One electron on the bare nuclei of C₄H₆ (SMILES CC#CC)

The 10 nuclei of C₄H₆ are fixed by this idealized Z-matrix, in bohr and degrees:
C1
C2 C1 2.75
C3 C2 2.25 C1 180
C4 C3 2.75 C2 180
H5 C1 2.05 C2 111
H6 C1 2.05 C2 111 H5 −120
H7 C1 2.05 C2 111 H5 120
H8 C4 2.05 C3 111 H5 145
H9 C4 2.05 C3 111 H8 120
H10 C4 2.05 C3 111 H8 −120
One nonrelativistic electron in ℝ³ has H = −½Δ − Σ Zᵢ/rᵢ in atomic units. We enclose the deepest levels of this ion, C₄H₆²⁹⁺.

Bounds are rounded outwards (lower ones down, upper ones up). Percentages come from the printed numbers.

Near a nucleus Z, the other 9 attract by Φ + U₁ + U₂ + …, where the multipole Uₗ has the angular mean square (Mₗrˡ)²/(2l+1), so M₁ is the field. Its 1s level should be near e = −Z²/2 − Φ. Distances are shown rounded, but all sums use them unrounded.
C1 and C4: Φ = 6/2.75 + 6/5 + 6/7.75 + 3×1/2.05 + 3×1/8.70 ≈ 5.964, so e ≈ −23.964. The fields at C1, 0.79 from C2, 0.24 from C3, 0.24 from H5, 0.24 from H6 and 5 more, combine to M₁ = 0.916; M₂ = 0.247 and M₃ = 0.218.
C2 and C3: Φ = 6/2.75 + 6/2.25 + 6/5 + 3×1/3.98 + 3×1/6.05 ≈ 7.299, so e ≈ −25.299. The fields at C2, 1.2 from C3, 0.79 from C1, 0.24 from C4, 0.063 from H5 and 5 more, combine to M₁ = 0.543; M₂ = 0.906 and M₃ = 0.136.

Cutting space into disjoint balls and their exterior, with Neumann conditions, lowers every level. For a nucleus alone in a ball of radius d, the slopes of hydrogen's regular s and p solutions at Zd give floors, in units of Z²: C (d = 0.9) has its first two levels above −0.504×36 and −0.183×36; H (d = 0.6) has no level under −2.557. In C2's ball the others attract by at most Σ Z/(distance − 0.9) ≈ 6/1.85 + 6/1.35 + 6/4.1 + 3×1/3.08 + 3×1/5.15, which rounds up to 10.8. The exterior's potential is harmonic, so it is lowest on some ball's surface. For each ball, here are that attraction, the floors under its first two levels, and the floor under the potential on its surface.
ball | others | first | second | surface
C1, C4 | 8.6 | −26.8 | −15.2 | −15.3
C2, C3 | 10.8 | −29.0 | −17.4 | −17.5
H5 (the worst H) | 8.9 | −11.5 | – | −10.6
So at most 4 levels lie under ρ = −17.5, set by C2's surface, and the ground energy is at least −29, against −450 for the united atom.

With that count, Temple's lower bound lies about σ²/(−17.5 − e) under the energy of a trial function with variance σ². A plain 1s has σ² ≈ M₁²/Z² + 9M₂²/2Z⁴ + 45M₃²/Z⁶. The factor 1 + Σ Uₗ(1/(lZ²) + r/((l+1)Z)), over l ≤ L, cancels those multipoles and gains about 9M₁²/4Z⁴ + 15M₂²/2Z⁶ + 525M₃²/8Z⁸.
C1 and C4: σ² ≈ 0.916²/36 + 0.247²/288 + 0.218²/1037 ≈ 0.024, and with every remainder bounded it is at most 0.024, costing 0.024/6.46 = 0.0037. Polarizing gains 0.0015 + 9.8×10⁻⁶ + 1.9×10⁻⁶, and leaves σ² ≤ 0.00041, 9.5×10⁻⁵, 3.4×10⁻⁵ for L = 1, 2, 3.
C2 and C3: σ² ≈ 0.543²/36 + 0.906²/288 + 0.136²/1037 ≈ 0.011, and with every remainder bounded it is at most 0.012, costing 0.012/7.80 = 0.0015. Polarizing gains 0.00051 + 0.00013 + 7.2×10⁻⁷, and leaves σ² ≤ 0.0031, 7.5×10⁻⁵, 4.1×10⁻⁵ for L = 1, 2, 3.

Lehmann's method treats the 4 functions together: if (H−λ)(H−ρ) is negative on the span of m of them, m levels lie between λ and ρ. Terms between sites are bounded by Cauchy–Schwarz. This and Ritz's upper bounds take 0.5 s of interval arithmetic. The table has each level's enclosure without polarization, its widths before rounding as L grows, and the best enclosure.
level | near | L=0 | widths at L=1, 2, 3 | best | width/Φ
1 | C2/C3 | [−25.3041, −25.2993] | 0.004, 0.003, 0.002 | [−25.303, −25.299] | 0.05%
2 | C2/C3 | [−25.3008, −25.2961] | 0.004, 0.003, 0.002 | [−25.300, −25.297] | 0.04%
3 | C1/C4 | [−23.9681, −23.9643] | 6×10⁻⁵, 1×10⁻⁵, 6×10⁻⁶ | [−23.965822, −23.965815] | 0.0001%
4 | C1/C4 | [−23.9681, −23.9643] | 6×10⁻⁵, 1×10⁻⁵, 6×10⁻⁶ | [−23.965822, −23.965815] | 0.0001%

C2 and C3, 2.25 apart, have an element of H − e of at most 0.003 between their functions, which limits the widths more than σ² does. Levels 1 and 2 aren't resolved, and differ by at most 0.0060. The C levels spread over at least 1.33, from C2/C3 up to C1/C4. The balls' −29 was 15% too low.